Choosing N-representability conditions beyond P, Q and G: 11 electrons in 8 orbitals of the radical [NH]O with its N–O bond stretched to 3.25 Å

The radical H₂NO (SMILES [NH]O), with its N–O bond stretched from 1.35 to 3.25 Å. Bond lengths in Å: N–H3 1.02. We keep 11 electrons in 8 delocalized ROHF/cc-pVDZ orbitals of the doublet, named by their main parts, and freeze the other 6. Filled in the mean field: 1 = σ(N–H3) + sp(N), 2 = sp(O), 3 = σ(N–H3) − sp(N), 4 = p(O), 5 = σ(N–O). Half filled: 6 = p(N). Empty: 7 = σ*(N–O), 8 = σ*(N–H3).

H = Σ h_pq E_pq + ½ Σ (pq|rs)(E_pq E_rs − δ_qr E_ps), where E_pq = a_p†a_q + b_p†b_q, and a and b annihilate up and down electrons. Our bounds are for this finite model, defined by these rounded integrals, with h_pq = h_qp, (pq|rs) = (qp|rs) = (rs|pq) and all others zero. Repulsion integrals under 10 were replaced by their mean field. All energies are in millihartree.
h11 = −4764, h22 = −4859, h33 = −4212, h44 = −4292, h55 = −4143, h66 = −4234, h77 = −4345, h88 = −3311, h12 = −21, h13 = 32, h15 = −39, h17 = −12, h18 = −436, h25 = −45, h27 = 52, h35 = 16, h37 = 14, h38 = −349, h46 = −1, h57 = 50
(11|11) = 698, (11|22) = 162, (11|33) = 610, (11|44) = 156, (11|55) = 336, (11|66) = 649, (11|77) = 462, (11|88) = 611, (22|22) = 876, (22|33) = 163, (22|44) = 734, (22|55) = 489, (22|66) = 164, (22|77) = 403, (22|88) = 153, (33|33) = 648, (33|44) = 159, (33|55) = 322, (33|66) = 601, (33|77) = 437, (33|88) = 545, (44|44) = 776, (44|55) = 466, (44|66) = 159, (44|77) = 384, (44|88) = 147, (55|55) = 435, (55|66) = 333, (55|77) = 430, (55|88) = 286, (66|66) = 711, (66|77) = 460, (66|88) = 528, (77|77) = 483, (77|88) = 383, (88|88) = 649
(13|13) = 128, (15|15) = 42, (16|16) = 117, (17|17) = 71, (18|18) = 99, (24|24) = 121, (25|25) = 69, (27|27) = 51, (35|35) = 17, (36|36) = 44, (37|37) = 29, (38|38) = 106, (45|45) = 22, (47|47) = 16, (56|56) = 13, (57|57) = 252, (67|67) = 22, (68|68) = 27, (78|78) = 17
(11|12) = −10, (11|13) = 49, (11|15) = −10, (11|18) = 107, (11|25) = 17, (11|35) = 11, (11|38) = 52, (11|57) = 225, (22|12) = 12, (22|15) = 18, (22|25) = −16, (22|27) = −14, (22|35) = −16, (22|57) = −269, (33|13) = −40, (33|15) = −10, (33|18) = 46, (33|25) = 17, (33|35) = 13, (33|38) = 82, (33|57) = 203, (44|12) = 10, (44|15) = 17, (44|25) = −12, (44|27) = −12, (44|35) = −16, (44|57) = −254, (55|13) = −18, (55|18) = 41, (55|38) = 36, (55|57) = −73, (66|13) = −38, (66|18) = 117, (66|25) = 17, (66|35) = 12, (66|38) = 92, (66|57) = 220, (77|13) = −30, (77|17) = 14, (77|18) = 75, (77|38) = 63, (77|57) = 38, (88|13) = 96, (88|18) = 34, (88|25) = 14, (88|38) = −28, (88|57) = 174
(13|38) = −71, (13|57) = −15, (15|17) = 54, (15|35) = −14, (15|37) = −18, (15|57) = −12, (15|58) = 12, (15|78) = 18, (16|36) = −36, (16|68) = 39, (17|35) = −18, (17|37) = −25, (17|58) = 16, (17|78) = 24, (18|38) = 66, (18|57) = 50, (25|27) = −58, (25|57) = 14, (35|37) = 21, (35|57) = 14, (38|57) = 38, (45|47) = −18, (56|67) = 17, (58|78) = 12

How cheaply can we bound the energy E of the lowest doublet to within 0.4? The variational 2-RDM (two-electron reduced density matrix) lower bound, or bootstrap, is a semidefinite program. Its unknowns are the one- and two-body moments (expectation values), and it minimizes ⟨H⟩ under conditions that the true state meets. The moments that it finds, the minimizer, need not be those of any state. They can be taken real, and averaged over spin rotations and the changes of orbitals' signs that leave H unchanged. For an open shell, averaging over rotations makes the program smaller but the bound weaker. We start with the sum rules ⟨N⟩ = 11, ⟨E_pq N⟩ = 11⟨E_pq⟩ and ⟨S²⟩ = ¾, and with ⟨O†O⟩ ≥ 0 for every O that removes two electrons (the P condition), adds two (Q) or moves one (G). At each step we try further conditions, going on to larger ones, up to a limit, if none gains much. We shortlist them by their results, and from that list keep the cheapest that meets the target, or else the cheapest that gains at least three quarters as much as the best.

For orbital 1, say, n1 = E11, m1 = 2 − n1, q1 = n1 − 1, S1 is its spin, and z1, s1 and d1 project on zero, single and double occupation. A configuration lists the number of electrons in each orbital. The upper bound comes from a trial state, here the lowest doublet eigenvector, at −28366.021. Its main configurations, with their weights rounded down, are 22222100 41.7%, 22220120 28.8%, 22221110 27.0%, 12221111 0.31%, 22022102 0.23%, 12222101 0.17%. Numbers are computed in floating point unless they are called proved. Proved bounds are rounded outwards. Unproved energies and gains can be off by 1 in their last digit, as we round them so that they add up. Working uses the printed numbers, an expectation value given without working uses the unrounded moments, and a 0 may be a small number rounded.

Step 1. P, Q and G give −28373.421, which leaves a gap of 7.400. We show a few of the moments, rounded, in units of 10⁻⁴. We mostly pick ones that differ a lot from the trial state's, or that a test below depends on.
moment | meaning | trial state | minimizer
s5 | σ(N–O) singly occupied | 2787 | 2117
z1 | orbital 1 empty | 20 | 67
S1·S5 | spin correlation of orbital 1 and σ(N–O) | −19 | −54
S5·S6 | spin correlation of σ(N–O) and p(N) | −1967 | −1903
S6·S7 | spin correlation of p(N) and σ*(N–O) | −501 | −133
E81 | an electron from orbital 1 to σ*(N–H3) | −463 | −501
E75² | a pair from σ(N–O) to σ*(N–O) | −7072 | −7380
Against the trial state, the minimizer changes the terms of H that move no electrons by +17.93. Among the others, it saves most on moving a pair from σ(N–O) to σ*(N–O) (−7.75), then an electron from orbital 1 to σ*(N–H3) (−6.39), then a pair from orbital 3 to σ*(N–H3) (−3.37).

Erdahl's T1 condition is ⟨O†O + OO†⟩ ≥ 0 for any sum O of products of three annihilators. The three-body terms cancel. T2 is like T1, but for products of a creator followed by two annihilators. The negative eigenvalues of the whole T1 matrix, over spin orbitals, add up to −2385 in those units, with most weight on products of the orbitals 567 (18%), 577 (15%), 358 (13%) and 566 (8%). Those of T2 add up to −10431, led by 5†56 (11%), 5†57 (5%), 7†38 (4%) and 6†57 (4%).

To find the numbered tests, we scan thousands of simple inequalities at the minimizer, and pick a few that it breaks, favouring short ones with a large estimated gain.

(1) While orbital 1 holds one electron, the other orbitals have spin 0 or 1, to make ½ in all. Then S1·S = ½(S² + S1² − (S − S1)²) is ¾ or −¼. So S1·S ≥ −¼ s1.
⟨S1·S⟩ = ⟨¾ s1 + S1·S2 + S1·S3 + S1·S4 + S1·S5 + S1·S6 + S1·S7 + S1·S8⟩ = ¾(56) + 0 + (−25) + 0 + (−54) + (−4) + (−22) + (−9) = −72
⟨¼ s1 + S1·S⟩ = ¼(56) + (−72) = −58, which is impossible. The trial state gives 58. Mixing in 58/116 ≈ 50% of the trial state would repair it, so alone it can close at most that much of the gap.

(2) An odd number of electrons in p(N) leaves a net spin. With Y = q6 and T = 2 S5 + S6, Y + 2Tz is odd, so its square is at least 1, and averaging over rotations gives 3Y² + 4T² ≥ 3.
⟨Y²⟩ = ⟨1 − s6⟩ = 10000 − 9952 = 48
⟨T²⟩ = ⟨3 s5 + ¾ s6 + 4 S5·S6⟩ = 3(2117) + ¾(9952) + 4(−1903) = 6203
⟨3Y² + 4T² − 3⟩ = 3(48) + 4(6203) − 30000 = −5044, which is impossible. The trial state gives 1967. So alone it can close at most 5044/7011 ≈ 72% of the gap.

Braces limit O to some orbitals. Three sets in braces give the orbitals for each of O's three factors. Doublet or quartet limits O to that spin.
A condition's cost is its number of Lagrange multipliers: one for an equation or inequality, and r(r + 1)/2 for each spin block with r rows, which makes 6304 for P, Q and G. Its least eigenvalue is that of its matrix at the current minimizer, in the moments' units, with a row for each distinct product of operators. Its gain is the rise in the bound when we add it and solve again.
To search for good orbitals for a type of condition, we estimate the gains of many choices, solve with up to three of the most promising, and list the best. Other candidates may just take the orbitals of a numbered test. In all we solve with 9 conditions, and list 7.
condition | cost | least eigenvalue | gain
(1) alone | 1 | – | 0.256
(2) alone | 1 | – | 0.115
(1) for every choice of orbitals | 8 | – | 0.406
T2 on {3,6,8}†{1,8}{6,8} | 276 | −31 | 0.821
T2 on {1,6,8} | 423 | −85 | 1.299
doublet T2 on {1,3,6,8}†{1,6}{1,3,8} | 990 | −100 | 1.735
T1 on {3,8}{1,5,7,8}{1,3,5,6,7} | 1264 | −80 | 3.298
We keep T1 on {3,8}{1,5,7,8}{1,3,5,6,7}, and the gap falls to 4.102.

Step 2.
moment | meaning | trial state | minimizer
d8 | σ*(N–H3) doubly occupied | 108 | 145
s5 | σ(N–O) singly occupied | 2787 | 2474
S6·S7 | spin correlation of p(N) and σ*(N–O) | −501 | −365
S6·S8 | spin correlation of p(N) and σ*(N–H3) | −40 | −54
E81 | an electron from orbital 1 to σ*(N–H3) | −463 | −500

The negative eigenvalues of T1 add up to −768, led by 577 (26%), 566 (17%), 567 (14%) and 188 (7%). Those of T2 add up to −5277, led by 8†58 (4%), 8†78 (4%), 5†56 (4%) and 5†38 (4%).

(3) The spin of p(N) can couple to σ*(N–H3) only while that holds one electron, and S6·S8 is −¾ in a singlet and ¼ in a triplet. So S6·S8 ≥ −¾ s8.
⟨¾ s8 + S6·S8⟩ = ¾(41) + (−54) = −23.25, which is impossible. The trial state gives 29.4.

(4) W = 2 S6·S8 + S7·S8 vanishes unless σ*(N–H3) has an unpaired electron. If only orbital 6 has one too, W ≥ −3/2, and if only 7 has, W ≥ −¾. If both have, W is ¾ in the quartet and −¾ ± ½√3 in the doublets. So, rounding down, W ≥ −(13/8) s8.
⟨(13/8) s8 + 2 S6·S8 + S7·S8⟩ = (13/8)(41) + 2(−54) + (−43) ≈ −84, which is impossible. The trial state gives 49. So alone it can close at most 84/133 ≈ 63% of the gap.

We can ask that a few orbitals have a positive reduced density matrix, with only the electron numbers and spins that the other orbitals can complete. Its higher moments are new unknowns, shared with any other condition on those orbitals. A density matrix has a row for each allowed state. Higher moments are chosen to make the least eigenvalue as large as possible, even where kept conditions share them.
We solve with 11 conditions, and list 7.
condition | cost | least eigenvalue | gain
(4) alone | 1 | – | 0.504
density matrix of {6,8} | 15 | −5.4 | 0.228
T2 on {1,6,8} | 423 | −37 | 0.650
T1 on {1,3,8}{1,5,6,8}{3,5,6,8} | 796 | −25 | 0.598
T2 on {1,3,8}†{3,8}{5,6,7} | 837 | −30 | 0.837
doublet T2 on {1,3,6,8}†{1,6}{1,3,8} | 990 | −43 | 0.963
doublet T2 on {1,3,8}†{6,8}{1,3,6,7} | 1035 | −43 | 0.978
We keep T2 on {1,3,8}†{3,8}{5,6,7}, and the gap falls to 3.265.

Step 3.
moment | meaning | trial state | minimizer
s5 | σ(N–O) singly occupied | 2787 | 2429
q6q7 | excess electrons in p(N) times excess electrons in σ*(N–O) | 0 | 116
S6·S7 | spin correlation of p(N) and σ*(N–O) | −501 | −353
E75² | a pair from σ(N–O) to σ*(N–O) | −7072 | −7239
E76² | a pair from p(N) to σ*(N–O) | 0 | 83

The negative eigenvalues of T1 add up to −761, led by 577 (26%), 566 (17%), 567 (15%) and 188 (5%). Those of T2 add up to −4919, led by 5†56 (5%), 5†38 (4%), 7†38 (4%) and 5†18 (3%).

(5) An orbital that is empty or doubly occupied acts as a spin ½ (Anderson's pseudospin), which adding a pair flips. W = ¼[(n6 − 1)(n7 − 1) + (E67² + E76²)] is a product of the pseudospins of p(N) and σ*(N–O). It is ¼ or −¾ if neither is singly occupied, and otherwise 0. So W ≤ ¼(1 − s6).
⟨¼(1 − s6) − W⟩ = ⟨¼ − ¼ s6 − ¼ q6q7 − ½ E76²⟩ = 2500 − ¼(9968) − ¼(116) − ½(83) = −62.5, which is impossible. The trial state gives 0.

T2′ extends T2 by letting each of its two squares add its own single annihilators, on any of the same orbitals, to O. Three-positivity is ⟨O†O⟩ ≥ 0 for every O with terms of degree one and three, with the three-body moments as new unknowns.
We solve with 19 conditions, and list 11.
condition | cost | least eigenvalue | gain
T2 on {6,7} | 39 | −45 | 0.013
(5) for every choice of orbitals | 56 | – | 0.027
T2 on {1,3,8}†{6}{1,3,7,8} | 378 | −29 | 0.517
T1 on {1,3,6}{1,7,8}{3,6,7,8} | 721 | −15 | 0.416
T1 on {1,3,8}{1,5,6,8}{3,5,6,8} | 796 | −16 | 0.471
density matrix of {1,3,7,8} | 847 | −1.0 | 1.100
doublet T2 on {1,3,8}†{6,8}{1,3,6,7} | 1035 | −29 | 0.513
three-positivity on {1,6,8} | 1094 | −11 | 0.375
doublet T2 on {5,7,8}†{1,8}{1,3,5,7,8} | 1176 | −42 | 0.525
T2′ on {1,3,5,7,8}†{7,8}{1,3,7} | 2470 | −38 | 0.631
T1 on {1,2,3,5,6,8} | 2695 | −56 | 0.490
We keep the density matrix of {1,3,7,8}, and the gap falls to 2.165.

Step 4.
moment | meaning | trial state | minimizer
q5q6 | excess electrons in σ(N–O) times excess electrons in p(N) | 0 | −324
q6q7 | excess electrons in p(N) times excess electrons in σ*(N–O) | 0 | 294
S6·S7 | spin correlation of p(N) and σ*(N–O) | −501 | −322
E75 | an electron from σ(N–O) to σ*(N–O) | 264 | 279
E56E76 | electrons from p(N) to σ(N–O) and from p(N) to σ*(N–O) | 0 | 53
Against the trial state, the minimizer changes the terms of H that move no electrons by +10.45. Among the others, it saves most on moving an electron from σ(N–O) to σ*(N–O) (−7.18), then two electrons from orbital 1 and σ(N–O) to σ*(N–O) and σ*(N–H3) (−2.76), then an electron from orbital 1 to σ*(N–H3) (−2.29).

The negative eigenvalues of T1 add up to −1025, led by 566 (30%), 577 (30%), 567 (9%) and 366 (4%). Those of T2 add up to −4825, led by 5†56 (13%), 5†57 (8%), 7†66 (7%) and 6†56 (5%).

(6) This tests the amplitude for moving two electrons from p(N) to σ(N–O) and σ*(N–O) with the T2′ operators u = E76a6 and v = q6a5, writing (u,v) for ⟨u†v + vu†⟩.
(u,u) = ⟨½ − ½ s6 − ½ q6q7⟩ = 5000 − ½(9956) − ½(294) = −125, which is already impossible
(v,v) = ⟨1 − s6⟩ = 10000 − 9956 = 44
(u,v) = ⟨−E56E76⟩ = −53
For O = 4u + v, (O,O) = 16(−125) + 44 + 8(−53) = −2380, which is impossible. The trial state gives 0.5.

We solve with 9 conditions, and list 7.
condition | cost | least eigenvalue | gain
T1 on {5}{6,7}{4,6,7} | 42 | −212 | 0.201
doublet T2 on {4,5,6,7}†{6,7}{5,6,7} | 528 | −216 | 0.216
T2′ on {5,6,7} | 606 | −247 | 0.222
T1 on {1,5,6,8}{3,6,7,8}{1,3,5,7,8} | 2421 | −217 | 0.587
three-positivity on {1,3,6,8} | 5732 | −20 | 0.596
T1 on {1,2,3,5,6,7,8} | 6958 | −219 | 0.741
T2 on {1,5,6,7,8}†{1,5,6,7}{5,6,7,8} | 7945 | −221 | 0.499
We keep T1 on {1,5,6,8}{3,6,7,8}{1,3,5,7,8}, and the gap falls to 1.578.

Step 5.
moment | meaning | trial state | minimizer
q5 | excess electrons in σ(N–O) | 1322 | 1431
q7 | excess electrons in σ*(N–O) | −1293 | −1370
m1q6 | holes in orbital 1 times excess electrons in p(N) | 0 | −2
E61² | a pair from orbital 1 to p(N) | 0 | −18
E81E75 | electrons from orbital 1 to σ*(N–H3) and from σ(N–O) to σ*(N–O) | −82 | −344

The negative eigenvalues of T1 add up to −81, led by 378 (10%), 188 (9%), 566 (9%) and 567 (8%). Those of T2 add up to −1235, led by 8†58 (4%), 8†78 (4%), 3†48 (3%) and 8†68 (3%).

(7) W = ¼[(n1 − 1)(n6 − 1) − (E16² + E61²)] is a product of the pseudospins of orbital 1 and p(N). It is ¼ or −¾ if neither is singly occupied, and otherwise 0. So W ≤ ¼(1 − s6).
⟨¼(1 − s6) − W⟩ = ⟨¼ − ¼ q6 − ¼ s6 + ¼ m1q6 + ½ E61²⟩ = 2500 − ¼(0) − ¼(9982) + ¼(−2) + ½(−18) = −5, which is impossible. The trial state gives 0.

We solve with 10 conditions, and list 7.
condition | cost | least eigenvalue | gain
(7) alone | 1 | – | 0.032
three-positivity on {1,6,8} | 1094 | −4.8 | 0.159
T2 on {1,3,8}†{1,3,5,6,7}{3,5,6,7,8} | 6288 | −22 | 0.393
doublet T2 on {1,3,5,7,8}†{1,3,7,8}{1,3,5,7,8} | 7260 | −24 | 0.427
T2′ on {1,3,6,7,8}†{1,3,8}{1,3,5,6,7,8} | 12708 | −25 | 0.850
all of T1 | 15792 | −9.2 | 0.162
three-positivity on {1,3,5,7,8} | 21330 | −19 | 0.900
We keep T2′ on {1,3,6,7,8}†{1,3,8}{1,3,5,6,7,8}, and the gap falls to 0.728.

Step 6.
moment | meaning | trial state | minimizer
m4 | holes in p(O) | 0 | 15
S4·S8 | spin correlation of p(O) and σ*(N–H3) | 0 | −9
S5·S8 | spin correlation of σ(N–O) and σ*(N–H3) | −5 | −21
E81 | an electron from orbital 1 to σ*(N–H3) | −463 | −465
E83 | an electron from orbital 3 to σ*(N–H3) | −574 | −572

The negative eigenvalues of T1 add up to −30, led by 566 (9%), 577 (9%), 668 (7%) and 378 (5%). Those of T2 add up to −641, led by 3†48 (4%), 4†38 (2%), 4†46 (2%) and 8†58 (2%).

We solve with 6 conditions, and list 4.
condition | cost | least eigenvalue | gain
doublet T2 on {1,3,5,7,8}†{5,6,7}{3,5,6,8} | 5050 | −5.5 | 0.026
T2 on {1,3,5,6,7,8}†{3,5,6,7}{3,5,6,7} | 5322 | −4.5 | 0.028
all of T1 | 15792 | −3.9 | 0.018
quartet T2 | 25200 | −7.2 | 0.022
We keep doublet T2 on {1,3,5,7,8}†{5,6,7}{3,5,6,8}, and the gap falls to 0.702.

Step 7.
moment | meaning | trial state | minimizer
m4 | holes in p(O) | 0 | 10
q5 | excess electrons in σ(N–O) | 1322 | 1361
S5·S8 | spin correlation of σ(N–O) and σ*(N–H3) | −5 | −21
E81 | an electron from orbital 1 to σ*(N–H3) | −463 | −465
E83 | an electron from orbital 3 to σ*(N–H3) | −574 | −571
Against the trial state, the minimizer changes the terms of H that move no electrons by −0.13. Among the others, it saves most on moving an electron from orbital 1 to σ*(N–H3) (−0.49), then an electron from orbital 3 to σ*(N–H3) (−0.39), then two electrons from orbital 1 and σ(N–O) to σ*(N–O) and σ*(N–H3) (−0.32).

The negative eigenvalues of T1 add up to −33, led by 577 (16%), 488 (15%), 566 (11%) and 567 (9%). Those of T2 add up to −437, led by 3†48 (6%), 1†48 (4%), 4†13 (3%) and 5†38 (3%).

condition | cost | least eigenvalue | gain
all of T1 | 15792 | −3.9 | 0.014
T2 on {1,3,5,7,8}†{1,3,5,6,7,8}{1,3,5,6,7,8} | 19140 | −5.4 | 0.104
T2 on {1,3,5,6,7,8} | 27531 | −8.5 | 0.130
We keep T2 on {1,3,5,7,8}†{1,3,5,6,7,8}{1,3,5,6,7,8}, and the gap falls to 0.598.

Step 8.
moment | meaning | trial state | minimizer
m4 | holes in p(O) | 0 | 12
q5 | excess electrons in σ(N–O) | 1322 | 1362
S5·S8 | spin correlation of σ(N–O) and σ*(N–H3) | −5 | −14
E81 | an electron from orbital 1 to σ*(N–H3) | −463 | −465
E81E75 | electrons from orbital 1 to σ*(N–H3) and from σ(N–O) to σ*(N–O) | −82 | −111

The negative eigenvalues of T1 add up to −24, led by 567 (22%), 577 (21%), 566 (11%) and 488 (9%). Those of T2 add up to −378, led by 3†48 (5%), 1†48 (5%), 4†46 (4%) and 4†13 (4%).

condition | cost | least eigenvalue | gain
T2 on {1,3,5,6,7} | 9150 | −2.7 | 0.003
all of T1 | 15792 | −4.7 | 0.006
three-positivity on {1,3,5,7,8} | 21330 | −2.3 | 0.154
T2 on {1,3,5,6,7,8} | 27531 | −3.5 | 0.026
We keep three-positivity on {1,3,5,7,8}, and the gap falls to 0.444.

We stop here, at our limit of eight steps.

These eight additions cost 63597, and fall short of the target. Leaving out each addition in turn would lose 0.000, 0.000, 0.018, 0.018, 0.164, 0.000, 0.026 and 0.154. For comparison, P, Q and G would leave 2.961 with all of T1 at a cost of 15792, or 0.137 with all of T2′ at a cost of 164856.

For the member of the multiplet with Sz = S, which S₊ annihilates, instead of the average over rotations, P, Q and G alone would cost 18200 and leave an energy gap of 4.018.

For the conditions that we kept, the Lagrange multipliers write H as a constant plus terms with nonnegative expectation values (a sum-of-squares certificate, too long to print). Rounding them and the trial state, checking in exact arithmetic and rounding the result outwards proves −28366.465 ≤ E ≤ −28366.020.
Evaluating the certificate in the trial state shows where the remaining gap is, rounded so as to add up: 0.024 in Q, 0.204 in G, 0.014 in the density matrix of {1,3,7,8}, 0.021 in T1 on {1,5,6,8}{3,6,7,8}{1,3,5,7,8}, 0.097 in T2′ on {1,3,6,7,8}†{1,3,8}{1,3,5,6,7,8}, 0.027 in T2 on {1,3,5,7,8}†{1,3,5,6,7,8}{1,3,5,6,7,8} and 0.057 in three-positivity on {1,3,5,7,8}. The other conditions have under 0.001 each.